Moment hierarchy for the mixed-field Ising antiferromagnet on a five-coordinated tetragonal net, J = (0.2, 1, 1), g = 0.8, h = 1.5

Spins 1/2 with Pauli matrices X, Y, Z sit on an infinite five-coordinated tetragonal net. Its 3D cell has four sites (A1 to A4), and A4(−1,0,−1) is A4 shifted by (−1,0,−1) cells. Each cell's ten bonds form three symmetry classes:
class 1, J₁ = 0.2: A1–A2, A1–A3, A2–A4(−1,0,−1), A3–A4 (making chains)
class 2, J₂ = 1: A1–A4(−1,0,0), A2–A3(0,1,0) (making dimers)
class 3, J₃ = 1: A1–A4(−1,1,0), A1–A4(0,1,1), A2–A3(1,1,0), A2–A3(0,1,−1) (making chains)
H = Σ J ZᵢZⱼ − h Σ Xᵢ − g Σ Zᵢ counts each bond once, with g = 0.8 and h = 1.5. Bound the ground-state energy per site, e.

Bounds and proved ranges are rounded outwards (lower ends down, upper ends up), and a tiny safety margin can shift even round values. Gaps and percentages come from the printed numbers.

Let z₁, z₂, z₃ be the means of ⟨ZZ⟩ over each class, x that of ⟨X⟩ over the sites and m that of ⟨Z⟩ over the sites. Then e = 0.2 z₁ + 0.5 z₂ + z₃ − 1.5 x − 0.8 m. Squares give a first bound. Products are symmetrized, so that anticommuting strings cancel, and a string outside H is bounded by ±1.
Call A1 site 0 and A2, A3, A4(−1,0,0), A4(−1,1,0), A4(0,1,1) sites 1 to 5, with T₁ = Z₀Z₁+Z₀Z₂, T₂ = Z₀Z₃, T₃ = Z₀Z₄+Z₀Z₅, T₄ = X₀ and T₅ = Z₀. For V = −1.52 − 0.07 T₁ − 0.34 T₂ − 0.33 T₃ + T₄ + 0.31 T₅,
  0 ≤ V² = 2.3104 + 0.2128 T₁ + 1.0336 T₂ + 1.0032 T₃ − 3.04 T₄ − 0.9424 T₅ + 0.0049 T₁² + 0.0476 T₁T₂ + 0.0462 T₁T₃ − 0.14 T₁T₄ − 0.0434 T₁T₅ + 0.1156 T₂² + 0.2244 T₂T₃ − 0.68 T₂T₄ − 0.2108 T₂T₅ + 0.1089 T₃² − 0.66 T₃T₄ − 0.2046 T₃T₅ + T₄² + 0.62 T₄T₅ + 0.0961 T₅².
On average T₁ = 2z₁, T₂ = z₂, T₃ = 2z₃, T₄ = x, T₅ = m, T₁² ≤ 4, T₁T₂ ≤ 2, T₁T₃ ≤ 4, T₁T₄ = 0, T₁T₅ = 2m, T₂² = 1, T₂T₃ ≤ 2, T₂T₄ = 0, T₂T₅ = m, T₃² ≤ 4, T₃T₄ = 0, T₃T₅ = 2m, T₄² = 1, T₄T₅ = 0 and T₅² = 1, so 0.4256 z₁ + 1.0336 z₂ + 2.0064 z₃ − 3.04 x − 1.6492 m ≥ −4.7061.
Multiplying by 0.4851 gives e ≥ −2.28293 + R, with the remainder R = −0.00646 z₁ − 0.0014 z₂ + 0.0267 z₃ − 0.0253 x + 0.00003 m (rounded away from zero). Since z₁ ≤ 1, z₂ ≤ 1, z₃ ≥ −1, x ≤ 1 and m ≥ −1, R ≥ −0.05989. So e ≥ −2.3429.

Any state bounds e from above. These repeat a unit along the given cell vectors, perhaps with commuting or disjoint gates on top, so that interval arithmetic can evaluate them on the infinite lattice.
optimized unit | repeated by | e ≤
eight unentangled spins | (1,1,1) (1,0,−1) (0,1,0) | −1.8999
four spins with 10 commuting gates exp(−iθSᶻSᶻ), one a bond, in local axes | (1,0,0) (0,1,0) (0,0,1) | −1.9104
two 10-site clusters | (2,2,1) (1,0,2) (0,1,1) | −1.9067
two 10-site clusters joined by five 4-site gates | (2,2,1) (1,0,2) (0,1,1) | −1.9116

The matrix ⟨P†Q⟩ over any list of operators is positive semidefinite in every state. A ground state averaged over symmetries keeps its energy, so entries can be equated under translations and 4 point operations, and many vanish or coincide by spin symmetries and time reversal. Optimizing over the remaining entries, or moments, is a semidefinite program, whose dual certificate is verified in interval arithmetic. The list is centred on A1, with 1 included, and reach is the sum of an operator's sites' distances from the centre, in bonds. For example, with A1, A2, A4(−1,0,0), A4(−1,1,0) as sites 0 to 3, the matrix's real part includes
P \ Q | Z₀ | Z₁ | Z₂ | Z₃ | iY₀
Z₀ | 1 | z₁ | z₂ | z₃ | x
Z₁ | z₁ | 1 | ⟨Z₁Z₂⟩ | ⟨Z₁Z₃⟩ | 0
Z₂ | z₂ | ⟨Z₁Z₂⟩ | 1 | ⟨Z₂Z₃⟩ | 0
Z₃ | z₃ | ⟨Z₁Z₃⟩ | ⟨Z₂Z₃⟩ | 1 | 0
iY₀ | x | 0 | 0 | 0 | 1

rung | operators added (how many) | moments | e ≥ | relative gap to −1.9116 | uncertified z₁, z₂, z₃, x, m | seconds
1 | X, Y, Z to reach 1 (18); H's own bond strings to reach 1 (5) | 96 | −2.1229 | 11% | −0.69, −0.74, −0.74, 0.55, 0.05 | <0.1
2 | H's own bond strings to reach 4 (30) | 478 | −2.1163 | 11% | −0.69, −0.75, −0.75, 0.54, 0.04 | 0.1
3 | other Pauli strings on bonds to reach 1 (40) | 968 | −2.0865 | 9.1% | −0.70, −0.74, −0.74, 0.54, 0.05 | 0.4
4 | X, Y, Z to reach 2 (78) | 2633 | −1.9606 | 2.6% | −0.23, −0.63, −0.67, 0.58, 0.07 | 4

Starting from rung 3's −2.0865, each group of operators is either dropped or extended by one shell, and the extensions' gains were used to choose rung 4:
operators | e ≥ if dropped | next reach (how many) | moments | e ≥ if extended
X, Y, Z | −2.0893 | 2 (78) | 2633 | −1.9606
H's own bond strings | −2.0904 | 5 (100) | 3000 | −2.0804
other Pauli strings on bonds | −2.1163 | not run | – | –
Dropping other Pauli strings on bonds costs most, 0.0298 or 17% of that rung's gap. Of the extensions that were run, that of X, Y, Z gains most, 0.1259 or 72% of that rung's gap.

Rung 4 raises the −2.3429 worked out above to −1.9606, with a separate certificate that isn't printed. So −1.9606 ≤ e ≤ −1.9116, which is 0.0117 to 0.0607 below the unentangled state's −1.8999. Diagonalizing 16 sites with periods (1,1,2) (1,1,0) (1,−1,0) gives an uncertified −1.9258. Minimizing and maximizing a mean under rung 3 and e ≤ −1.9116 bounds it too.
symmetry-averaged mean | rung 4, uncertified | best trial state | proved range
z₁ | −0.234 | 0.003 | −0.972 to 0.297
z₂ | −0.635 | −0.678 | −0.972 to −0.224
z₃ | −0.675 | −0.678 | not run
x | 0.580 | 0.564 | not run
m | 0.065 | 0.062 | −0.099 to 0.241
ZZ on A1–A2(0,0,1) (2 steps) | 0.009 | not run | −0.470 to 0.972
ZZ on A1–A2(−1,−1,0) (2 steps) | 0.232 | not run | −0.400 to 0.972
ZZ on A1–A4(0,1,0) (3 steps) | 0.561 | not run | not run
ZZ on A1–A2(−1,0,0) (3 steps) | −0.001 | not run | not run
ZZ on A1–A4(−1,1,1) (4 steps) | 0.542 | not run | not run

At other values of h, rung 3 and a state with commuting gates, its repeating unit and angles chosen afresh for each row, give these bounds, beside some of the rung's uncertified means:
h | e ≥ | e ≤ | relative gap | x | ZZ on A1–A2(0,0,1)
0 | −1.7001 | −1.4999 | 13% | 0.00 | 1.00
0.5 | −1.7401 | −1.5449 | 13% | 0.16 | 0.97
1 | −1.8664 | −1.6805 | 11% | 0.34 | 0.88
2 | −2.3999 | −2.2439 | 7.0% | 0.71 | 0.51
2.5 | −2.7891 | −2.6917 | 3.6% | 0.83 | 0.33
3.5 | −3.6855 | −3.6488 | 1.0% | 0.94 | 0.16